A strict-correlation bound on the ground state of four electrons hopping on 8 sites in a row

A finite lattice model has four spin-polarized electrons, at most one per site. The sites are at A 0, B 1, C 2, D 3, E 4, F 5, G 6, H 7. The Coulomb pair energy 60/r is rounded to w = 60, 30, 20, 15, 12, 10, 9 at distances r = 1, 2, 3, 4, 5, 6, 7. A uniform field, adding 18 per unit of the first coordinate, gives the rounded site energies v = A 0, B 18, C 36, D 54, E 72, F 90, G 108, H 126. With n_i counting the particles on site i, the Hamiltonian is Ĥ = T + Σ v_i n_i + W, where W is the total repulsion and T hops with amplitude −t = −3 along the bonds AB, BC, CD, DE, EF, FG, GH. E₀ is its lowest eigenvalue.

Bounds are rounded outwards (lower ones down, upper ones up). Gaps come from the printed numbers.

The pair energies are
   B  C  D  E  F  G  H
A 60 30 20 15 12 10  9
B    60 30 20 15 12 10
C       60 30 20 15 12
D          60 30 20 15
E             60 30 20
F                60 30
G                   60

Upper bounds. Without hopping, the best configuration (list of occupied sites) is ABDF, with repulsion 60 + 20 + 12 + 30 + 15 + 30 = 167 and site energy 162, so E₀ ≤ 329. A trial vector from diagonalizing 70 states gives E₀ ≤ 325.30, with ⟨n⟩ = A 1.00, B 0.98, C 0.06, D 0.94, E 0.03, F 0.68, G 0.29, H 0.01 (rounding makes them total 3.99). Gaps are relative to the 3.70 that hopping gains.

Lower bounds. For any potential u, Ĥ = (T + Σ (v_i + u_i) n_i) + (W − Σ u_i n_i). The first part describes free fermions, and is at least the sum of its lowest filled levels, which are rounded down here. The second is classical, and is at least its minimum over the 70 configurations.
1. Take u = 0. The filled levels sum to −0.50 + 17.99 + 35.99 + 53.99 = 107.47. The classical minimum is 113, at ACFH. So E₀ ≥ 220.47 (gap 2833%).
2. Take u = −v, which leaves bare hopping. The filled levels sum to −5.64 − 4.60 − 3.00 − 1.05 = −14.29. The classical minimum is 167 + 162 = 329, at ABDF. So E₀ ≥ 314.71 (gap 286%).
3. Take the mean field of the trial occupations, Σ_{j≠i} w_ij ⟨n_j⟩, rounded and shifted: u = (19, 34, 92, 9, 71, 4, 12, 0). The filled levels sum to 18.72 + 52.15 + 62.75 + 93.47 = 227.09. The classical minimum is 116 − 182 = −66, at ACEH. So E₀ ≥ 161.09 (gap 4438%).
4. Maximize over u, which is Kohn–Sham theory with the strictly correlated functional, and round: u = (63, 99, 88, 63, 52, 29, 14, 0). The filled levels sum to 62.83 + 114.33 + 116.05 + 116.99 = 410.20. The classical minimum is 215 − 302 = −87, at ABCE (tied with ABDF, ABDG, ACEG, ACEH and BCEH). So E₀ ≥ 323.20 (gap 57%).

Before u is rounded, mixtures of the free ground states and of the classical minima share one density, A 1.00, B 0.90, C 0.16, D 0.84, E 0.16, F 0.65, G 0.26, H 0.03 (uncertified). The determinant of the filled levels is itself a trial state, with energy at most 328.1. The gap of 2.10 has two sources: the trial vector lies 1.15 above step 4's sum of levels and 0.95 above its classical minimum. Eight of the vector's likeliest configurations are
configuration | repulsion W | Σu | W − Σu above its minimum | probability
ABDF | 60 + 20 + 12 + 30 + 15 + 30 = 167 | 254 | 0 | 0.632
ABDG | 60 + 20 + 10 + 30 + 12 + 20 = 152 | 239 | 0 | 0.269
ABCF | 60 + 30 + 12 + 60 + 15 + 20 = 197 | 279 | 5 | 0.032
ABDE | 60 + 20 + 15 + 30 + 20 + 60 = 205 | 277 | 15 | 0.012
ABDH | 60 + 20 + 9 + 30 + 10 + 15 = 144 | 225 | 6 | 0.011
ACDF | 30 + 20 + 12 + 60 + 20 + 30 = 172 | 243 | 16 | 0.010
ABEG | 60 + 15 + 10 + 20 + 12 + 30 = 147 | 228 | 6 | 0.0099
ABCG | 60 + 30 + 10 + 60 + 12 + 15 = 187 | 264 | 10 | 0.0082

Changing the hopping, with u optimized anew and each gap relative to that hopping's gain:
t | E₀ ≥, with u = 0 | E₀ ≥, best u | E₀ ≤ | gap
1 | 220.9 | 328.119 | 328.488 | 72%
3 | 220.4 | 323.20 | 325.30 | 57%
10 | 215.4 | 298.09 | 305.03 | 29%
30 | 171.6 | 216.11 | 227.24 | 11%
100 | −126.0 | −102.62 | −86.64 | 3.8%